A local energy with a node for a well between two plateaus

(a) A particle on the line has H = −d²/dx² + V with V = 20 tanh⁴x − (1/4) tanh x (ħ²/2m = 1). E₀ < E₁ < … are its levels. Bound the excited level E₁.
(b) As in (a), with V = 20 tanh⁴x − 2 tanh x.
(c) As in (a), with V = 20 tanh⁴x − 4 tanh x.

Bounds are rounded outwards (lower ones down, upper ones up). Gaps and percentages come from the rounded numbers as printed.

(a) Put t = tanh x ∈ (−1, 1), so that t′ = 1 − t² and V = 20t⁴ − t/4, which tends to 81/4 on the left and 79/4 on the right.

Let ξ = P exp(−∫W dx) have one node. States that vanish at ξ's node form a subspace of codimension one, on which Barta's argument works on each side, so E₁ ≥ inf U with U = Hξ/ξ = V + W′ − W² + (2WP′ − P″)/P. W is chosen to cancel the pole, and primes mean d/dx.

Take P = t and W = 5t/2. Then
  2WP′ − P″ = 7t − 7t³ = (7 − 7t²)t
  V + W′ − W² = 20t⁴ − 35t²/4 − t/4 + 5/2
  U = 20t⁴ − 63t²/4 − t/4 + 19/2
  U − 31/5 = 20t⁴ − 63t²/4 − t/4 + 33/10 = 20(t² − 2/5)² + (1/4)(t − 1/2)² + 3/80 ≥ 0
so E₁ ≥ 31/5 = 6.2.

Upper bound. The eigenvalues of H on any two-dimensional subspace, its Ritz values, lie above E₀ and E₁ in turn. Take φ = sech³x and the orthogonal χ = tφ. Matrix elements are taken as (g, Hh) = ∫(g′h′ + Vgh). Averaging over the normalized φ², (n + 6)⟨tⁿ⁺¹⟩ = n⟨tⁿ⁻¹⟩, so ⟨t⟩ = 0, ⟨t²⟩ = 1/7, ⟨t³⟩ = 0, ⟨t⁴⟩ = 1/21, ⟨t⁵⟩ = 0 and ⟨t⁶⟩ = 5/231. Then
  (φ, Hφ) = ⟨20t⁴ + 9t² − t/4⟩ = 20/21 + 9/7 = 47/21
  (φ, Hχ) = ⟨20t⁵ + 12t³ − t²/4 − 3t⟩ = −1/28
  (χ, Hχ) = ⟨20t⁶ + 16t⁴ − t³/4 − 8t² + 1⟩ = 100/231 + 16/21 − 8/7 + 1 = 81/77
  ‖χ‖² = ⟨t²⟩ = 1/7
The Ritz values solve (E − 47/21)(E − 81/11) = 1/112, so E₀ ≤ 1109/231 − √((592/231)² + 1/112) < 2.24 and E₁ ≤ 1109/231 + √((592/231)² + 1/112) < 7.37.

So 6.20 ≤ E₁ ≤ 7.37, a gap of 23% of the spacing E₁ − E₀ (5.06). Numerically (uncertified) E₁ ≈ 7.275. On the same scale the lower bound misses it by 21%, and the upper by 1.9%.

(b) Put t = tanh x ∈ (−1, 1), so that t′ = 1 − t² and V = 20t⁴ − 2t, which tends to 22 on the left and 18 on the right.

Take P = t − 1/8 and W = 5t/2 − 7/16. Then
  2WP′ − P″ = −7t³ + 7t²/8 + 7t − 7/8 = (7 − 7t²)(t − 1/8)
  V + W′ − W² = 20t⁴ − 35t²/4 + 3t/16 + 591/256
  U = 20t⁴ − 63t²/4 + 3t/16 + 2383/256
  U − 6 = 20t⁴ − 63t²/4 + 3t/16 + 847/256 = 20(t² − 2/5)² + (1/4)(t + 3/8)² + 47/640 ≥ 0
so E₁ ≥ 6.

Upper bound. Take φ = e^(x/4) (sech x)^(5/2) and the orthogonal χ = (t − 1/10)φ. Averaging over the normalized φ², (n + 5)⟨tⁿ⁺¹⟩ = n⟨tⁿ⁻¹⟩ + (1/2)⟨tⁿ⟩, so ⟨t⟩ = 1/10, ⟨t²⟩ = 7/40, ⟨t³⟩ = 23/560, ⟨t⁴⟩ = 611/8960, ⟨t⁵⟩ = 79/3584 and ⟨t⁶⟩ = 2523/71680. Then
  (φ, Hφ) = ⟨20t⁴ + 25t²/4 − 13t/4 + 1/16⟩ = 611/448 + 35/32 − 13/40 + 1/16 = 4917/2240
  (φ, Hχ) = ⟨20t⁵ − 2t⁴ + 35t³/4 − 33t²/8 − 169t/80 + 39/160⟩ = 395/896 − 611/4480 + 23/64 − 231/320 − 169/800 + 39/160 = −143/5600
  (χ, Hχ) = ⟨20t⁶ − 4t⁵ + 249t⁴/20 − 11t³/2 − 247t²/40 + 191t/200 + 1521/1600⟩ = 2523/3584 − 79/896 + 152139/179200 − 253/1120 − 1729/1600 + 191/2000 + 1521/1600 = 1079133/896000
  ‖χ‖² = ⟨t² − t/5 + 1/100⟩ = 7/40 − 1/50 + 1/100 = 33/200
The Ritz values solve (E − 4917/2240)(E − 32701/4480) = 1859/470400, so E₀ ≤ 8507/1792 − √((22867/8960)² + 1859/470400) < 2.195 and E₁ ≤ 8507/1792 + √((22867/8960)² + 1859/470400) < 7.301.

So 6.000 ≤ E₁ ≤ 7.301, a gap of 25% of the spacing E₁ − E₀ (5.13). Numerically (uncertified) E₁ ≈ 7.2263. On the same scale the lower bound misses it by 24%, and the upper by 1.5%.

(c) Put t = tanh x ∈ (−1, 1), so that t′ = 1 − t² and V = 20t⁴ − 4t, which tends to 24 on the left and 16 on the right.

Take P = t − 1/6 and W = 3t − 2/3. Then
  2WP′ − P″ = −8t³ + 4t²/3 + 8t − 4/3 = (8 − 8t²)(t − 1/6)
  V + W′ − W² = 20t⁴ − 12t² + 23/9
  U = 20t⁴ − 20t² + 95/9
  U − 50/9 = 20t⁴ − 20t² + 5 = 20(t² − 1/2)² ≥ 0
so E₁ ≥ 50/9 > 5.55.

Upper bound. Take φ = e^(x/2) (sech x)^(5/2) and the orthogonal χ = (t − 1/5)φ. Averaging over the normalized φ², (n + 5)⟨tⁿ⁺¹⟩ = n⟨tⁿ⁻¹⟩ + ⟨tⁿ⟩, so ⟨t⟩ = 1/5, ⟨t²⟩ = 1/5, ⟨t³⟩ = 3/35, ⟨t⁴⟩ = 3/35, ⟨t⁵⟩ = 1/21 and ⟨t⁶⟩ = 1/21. Then
  (φ, Hφ) = ⟨20t⁴ + 25t²/4 − 13t/2 + 1/4⟩ = 12/7 + 5/4 − 13/10 + 1/4 = 67/35
  (φ, Hχ) = ⟨20t⁵ − 4t⁴ + 35t³/4 − 33t²/4 − 19t/20 + 9/20⟩ = 20/21 − 12/35 + 3/4 − 33/20 − 19/100 + 9/20 = −16/525
  (χ, Hχ) = ⟨20t⁶ − 8t⁵ + 261t⁴/20 − 11t³ − 37t²/10 + 41t/25 + 81/100⟩ = 20/21 − 8/21 + 783/700 − 33/35 − 37/50 + 41/125 + 81/100 = 1002/875
  ‖χ‖² = ⟨t² − 2t/5 + 1/25⟩ = 1/5 − 2/25 + 1/25 = 4/25
The Ritz values solve (E − 67/35)(E − 501/70) = 64/11025, so E₀ ≤ 127/28 − √((367/140)² + 64/11025) < 1.92 and E₁ ≤ 127/28 + √((367/140)² + 64/11025) < 7.16.

So 5.55 ≤ E₁ ≤ 7.16, a gap of 30% of the spacing E₁ − E₀ (5.30). Numerically (uncertified) E₁ ≈ 7.063. On the same scale the lower bound misses it by 29%, and the upper by 1.8%.